Density-matrix bounds for HPNS as it twists about P–N, (5e, 4o)

The model geometry is planar Cs, with these bond lengths in Å: N–S 1.55; P–N 1.60; P–H 1.44. Angles: S–N–P 157°, H–P–N 97°. Dihedral: S–N–P–H 180°. From there the two halves turn rigidly about P–N, until the dihedral S–N–P–H is θ = 0°, 30°, 60°, 90°, 120°, 150° and 180°. At each point H is the Coulomb Hamiltonian of 5 electrons in the 4 natural orbitals of a doublet CASSCF/cc-pVDZ solution, with 17 inner orbitals kept full. This finite model is defined by its integrals in double precision, and its lower bounds say nothing about the continuum.

Orbitals at 180° (main atomic weights):
1: in-plane π(N–S, P–N); P 3p 31%, P 3s 28%, N 2p 20%
2: π(P–N); P 3p 50%, N 2p 45%
3: in-plane π*(N–S); S 3p 70%, N 2p 24%
4: π*(P–N); P 3p 50%, N 2p 41%

E(θ) is H's lowest doublet eigenvalue, in millihartree (mEh) from −793.220 hartree. The correlation energy will mean its depth below Φ, the high-spin determinant of these orbitals with most weight in that state. How do the lower bounds hold up along this path, and what do they prove about its shape?

Energy bounds are rounded outwards (lower ones down, upper ones up). The gaps and percentages that follow come from the printed numbers, and are rounded up where marked ≤.

⟨H⟩ is linear in the one- and two-electron density matrices (the moments), so its minimum under conditions that every state obeys is a lower bound, here certified in interval arithmetic. The minimizing moments are called the optimum. With annihilators a, occupations n = a†a and their total N, ⟨B†B⟩ ≥ 0 for any linear combination B of monomials aa (D), a†a† (Q) or a†a (G). For aaa (T1) or a†aa (T2), the three-electron terms cancel in ⟨B†B + BB†⟩ ≥ 0. With S_z = S = 1/2, the sum rules are ⟨X(N↑ − 3)⟩ = ⟨X(N↓ − 2)⟩ = ⟨XS₊⟩ = 0 for X = 1 or a†a.

Full CI gives the trial state Ψ, which is numerically exact, so the gaps below are the lower bounds' own slack.
θ | natural occupations | weight of Φ | correlation energy | E ≤
0° | 1.99 1.88 1.00 0.13 | 0.93 | 36.6 | −36.307
30° | 1.99 1.87 1.01 0.13 | 0.93 | 37.4 | −34.592
60° | 1.99 1.87 1.01 0.14 | 0.93 | 38.6 | −30.453
90° | 1.99 1.87 1.00 0.14 | 0.93 | 39.0 | −27.734
120° | 1.99 1.87 1.00 0.14 | 0.93 | 38.1 | −29.709
150° | 1.99 1.87 1.00 0.13 | 0.93 | 36.9 | −34.204
180° | 1.99 1.88 1.00 0.13 | 0.93 | 36.5 | −36.280

Lower bounds, with each gap as a share of the correlation energy:
θ | DQ | DQG | DQG+T1 | DQG+T1+T2
0° | −45.54 (25%) | −36.415 (0.30%) | −36.308 (≤ 0.0028%) | −36.308 (≤ 0.0028%)
30° | −44.21 (26%) | −34.715 (0.33%) | −34.593 (≤ 0.0027%) | −34.593 (≤ 0.0027%)
60° | −40.40 (26%) | −30.585 (0.34%) | −30.454 (≤ 0.0026%) | −30.454 (≤ 0.0026%)
90° | −37.91 (26%) | −27.866 (0.34%) | −27.735 (≤ 0.0026%) | −27.735 (≤ 0.0026%)
120° | −40.25 (28%) | −29.839 (0.34%) | −29.710 (≤ 0.0027%) | −29.710 (≤ 0.0027%)
150° | −45.02 (29%) | −34.335 (0.36%) | −34.205 (≤ 0.0028%) | −34.205 (≤ 0.0028%)
180° | −46.41 (28%) | −36.334 (0.15%) | −36.281 (≤ 0.0028%) | −36.281 (≤ 0.0028%)
mean seconds | 0.07 | 0.1 | 0.2 | 0.5

Next is the DQG optimum, uncertified. An eigenvalue is the least value of a condition's mean square over B with coefficients of norm 1 (– if above −10⁻⁵).
θ | DQG gap | largest difference from Ψ's occupations | T1 eigenvalue | T2 eigenvalue | gap closed by T1
0° | 0.108 | 0.0008 | −0.00080 | −0.0011 | 99.1%
30° | 0.123 | 0.0009 | −0.00087 | −0.0012 | 99.2%
60° | 0.132 | 0.0009 | −0.00091 | −0.0013 | 99.2%
90° | 0.132 | 0.0009 | −0.00088 | −0.0012 | 99.2%
120° | 0.130 | 0.0008 | −0.00083 | −0.0011 | 99.2%
150° | 0.131 | 0.0008 | −0.00082 | −0.0011 | 99.2%
180° | 0.054 | 0.0004 | −0.00049 | −0.00060 | 98%

At 60°, where the DQG gap is largest in mEh, Ψ has the leading weights |2210⟩ 0.928, |2012⟩ 0.062, |0221⟩ 0.0030 (digits are occupations of that point's natural orbitals, in order). The DQG optimum violates T1, for example on orbitals 1 [π(N–S)], 2 [π(P–N)] and 4 [π*(N–S, P–N)]. Take B₁ = a₂↓a₁↓a₁↑ and B₂ = a₄↓a₄↑a₂↓ (braces are anticommutators).
rounded mean of | Ψ | DQG
{B₁†, B₁} = n₁↑n₁↓n₂↓ + (1−n₁↑)(1−n₁↓)(1−n₂↓) = 1 − n₁↑ − n₁↓ − n₂↓ + n₁↑n₁↓ + n₁↑n₂↓ + n₁↓n₂↓ | 0.92823 | 0.92799
{B₂†, B₂} = n₂↓n₄↑n₄↓ + (1−n₂↓)(1−n₄↑)(1−n₄↓) | 0.00127 | 0.00095
{B₁†, B₂} = [n₂↓ + (1−n₂↓)]a†₁↑a†₁↓a₄↓a₄↑ = a†₁↑a†₁↓a₄↓a₄↑ | −0.03383 | −0.03306
In the last column the cross term's size exceeds the Cauchy–Schwarz limit √(0.92799×0.00095) = 0.02969. For B = B₁ + 22B₂, ⟨B†B + BB†⟩ = 0.92799 + 484×0.00095 − 44×0.03306 = −0.06685, against 0.05439 in Ψ. Alone, this 2×2 block gives E ≥ −30.578, closing 5.3% of the gap.

At 90°, Ψ has the leading weights |2210⟩ 0.927, |2012⟩ 0.064, |2111⟩ 0.0030. The DQG optimum violates T1, for example on orbitals 1 [π(N–S)], 2 [π(P–N)] and 4 [π*(N–S, P–N)]. Take B₁ = a₂↓a₁↓a₁↑ and B₂ = a₄↓a₄↑a₂↓.
rounded mean of | Ψ | DQG
{B₁†, B₁} = n₁↑n₁↓n₂↓ + (1−n₁↑)(1−n₁↓)(1−n₂↓) = 1 − n₁↑ − n₁↓ − n₂↓ + n₁↑n₁↓ + n₁↑n₂↓ + n₁↓n₂↓ | 0.92713 | 0.92685
{B₂†, B₂} = n₂↓n₄↑n₄↓ + (1−n₂↓)(1−n₄↑)(1−n₄↓) | 0.00117 | 0.00088
{B₁†, B₂} = [n₂↓ + (1−n₂↓)]a†₁↑a†₁↓a₄↓a₄↑ = a†₁↑a†₁↓a₄↓a₄↑ | −0.03217 | −0.03136
In the last column the cross term's size exceeds the Cauchy–Schwarz limit √(0.92685×0.00088) = 0.02856. For B = B₁ + 24B₂, ⟨B†B + BB†⟩ = 0.92685 + 576×0.00088 − 48×0.03136 = −0.07155, against 0.05689 in Ψ. Alone, this 2×2 block gives E ≥ −27.861, closing 3.8% of the gap.

At 180°, Ψ has the leading weights |2210⟩ 0.934, |2012⟩ 0.059, |2111⟩ 0.0030. The DQG optimum violates T1, for example on orbitals 1 [in-plane π(N–S, P–N)], 2 [π(P–N)], 3 [in-plane π*(N–S)] and 4 [π*(P–N)]. Take B₁ = a₂↓a₂↑a₁↓, B₂ = a₄↑a₃↓a₂↓ and B₃ = a₄↓a₃↓a₂↑.
rounded mean of | Ψ | DQG
{B₁†, B₁} = n₁↓n₂↑n₂↓ + (1−n₁↓)(1−n₂↑)(1−n₂↓) = 1 − n₁↓ − n₂↑ − n₂↓ + n₁↓n₂↑ + n₁↓n₂↓ + n₂↑n₂↓ | 0.93409 | 0.93443
{B₂†, B₂} = n₂↓n₃↓n₄↑ + (1−n₂↓)(1−n₃↓)(1−n₄↑) | 0.00206 | 0.00204
{B₃†, B₃} = n₂↑n₃↓n₄↓ + (1−n₂↑)(1−n₃↓)(1−n₄↓) | 0.00116 | 0.00116
{B₁†, B₂} = [n₂↓ + (1−n₂↓)]a†₁↓a†₂↑a₄↑a₃↓ = a†₁↓a†₂↑a₄↑a₃↓ | 0.03814 | 0.04041
{B₁†, B₃} = −[n₂↑ + (1−n₂↑)]a†₁↓a†₂↓a₄↓a₃↓ = −a†₁↓a†₂↓a₄↓a₃↓ | −0.02436 | −0.02718
{B₂†, B₃} = [n₃↓ + (1−n₃↓)]a†₂↓a†₄↑a₄↓a₂↑ = a†₂↓a†₄↑a₄↓a₂↑ | −0.00049 | −0.00052
For B = B₁ − 12B₂ + 11B₃, the last column gives ⟨B†B + BB†⟩ = 0.93443 + 144×0.00204 + 121×0.00116 − 24×0.04041 − 22×0.02718 + 264×0.00052 = −0.06197, against 0.04917 in Ψ. Alone, this 3×3 block gives E ≥ −36.302, closing 59% of the gap.

One point's lower bound and another's upper bound enclose E(90°) − E(0°), which the trial energies put at 8.573.
conditions | at least | at most | width over that
DQG | −27.866 − (−36.307) = 8.441 | −27.734 − (−36.415) = 8.681 | 2.8%
DQG+T1 | −27.735 − (−36.307) = 8.572 | −27.734 − (−36.308) = 8.574 | 0.023%
DQG+T1+T2 | −27.735 − (−36.307) = 8.572 | −27.734 − (−36.308) = 8.574 | 0.023%
DQG+T1 proves that 0° is the lowest of these points in this orbital space, whereas DQG cannot rule out 180°.